The second Pᵉ level of four bosons on a centre of charge 5, from its neighbours in Z

Four identical spinless bosons of unit mass and charge −1 move around a fixed charge Z = 5. In the continuum and in atomic units, H = Σᵢ(pᵢ²/2 − 5/rᵢ) + Σᵢ<ⱼ 1/rᵢⱼ. The sector Pᵉ has L = 1 and even parity, with multiplets at E₁ ≤ E₂ ≤ …. Separate calculations give lower bounds on Y = E₁ + E₂ for two other values of the attracting charge Z, and for each two orthonormal trial states whose sums have kinetic energy at most T, ⟨Σ1/rᵢ⟩ at least A and repulsion at most B:
Z | Y ≥ | T | A | B
4 | −28.5201 | 28.4123 | 15.9409 | 6.9393
6 | −69.6477 | 69.6268 | 25.2756 | 12.4008
For Z = 5 it's also known that −23.4687 ≤ E₁ ≤ −23.3854.
What do these prove about E₂ at Z = 5, with no new integrals?

Bounds are rounded outwards (lower ones down, upper ones up), with square roots rounded up and Y/Z² down. Gaps come from the printed bounds.

E₂ isn't a minimum over states, but by Ky Fan's principle Y is a minimum over orthonormal pairs (in one component of each multiplet), so each row gives an upper bound T − 5A + B. Shrinking all lengths by s makes that s²T − s(5A − B), whose least value is −(5A − B)²/(4T).
From Z = 4: 5A − B = 72.7652, so Y ≤ −44.3529 as it stands, and Y ≤ −46.5887 at s ≈ 1.2805.
From Z = 6: 5A − B = 113.9772, so Y ≤ −44.3504 as it stands, and Y ≤ −46.6444 at s ≈ 0.8185.

Without repulsion the sector begins with 1s²2p3p at −29.5139; 1s²2p4p at −28.9063, so Y ≥ −(673/288)Z² ≥ −58.4202. Gaps below are measured from −46.6444, relative to the 11.7758 between these two.

1. In lengths 1/Z, H/Z² has a unit attracting charge and a positive repulsion of strength 1/Z. So Y/Z² can only rise as Z falls, and Y ≥ (5/6)² × (−69.6477) ≥ −48.3665, a gap of 15%.
2. A minimum of linear functions of Z is concave, and lies above its chords. As 5 = (1/2)·4 + (1/2)·6, Y ≥ (1/2)(−28.5201) + (1/2)(−69.6477) ≥ −49.0839, a gap of 21%. Even −(673/288)Z² alone would lose (673/288) × 1 × 1 = 2.34 to this chord, against the 2.44 lost here.
3. Likewise Y/Z² is concave in 1/Z. As 1/5 = (2/5)/4 + (3/5)/6, Y ≥ 25[(2/5)(−1.7825063) + (3/5)(−1.9346584)] ≥ −46.8450, a gap of 1.7%.
4. By the dilation above, √(−Y) is a maximum of the linear functions (ZA − B)/(2√T), so it's convex in Z. Then √(−Y) ≤ (1/2) × 5.340422 + (1/2) × 8.345520, and Y ≥ −46.8263, a gap of 1.5%.
5. Its slope never exceeds the limit √(673/288), so Z = 4 alone gives √(−Y) ≤ 5.340422 + 1 × 1.528662, and Y ≥ −47.1844, a gap of 4.6%.

Thus −46.8263 ≤ Y ≤ −46.6444, by step 4. Subtracting the opposite bounds on E₁ gives −23.4409 ≤ E₂ ≤ −23.1757. That doesn't separate E₂ from E₁, and it's better to use E₂ ≥ max(Y/2, E₁) ≥ −23.4132. Uncertified, an interpolation of separate variational energies at Z = 4, 6, 10 and 18 gives Y ≈ −46.6858, and step 4 with those energies as inputs gives −46.7485. So of the gap of 0.1819, about 0.0414 is in the borrowed trial states, 0.0627 in the chord and 0.0778 in the given lower bounds.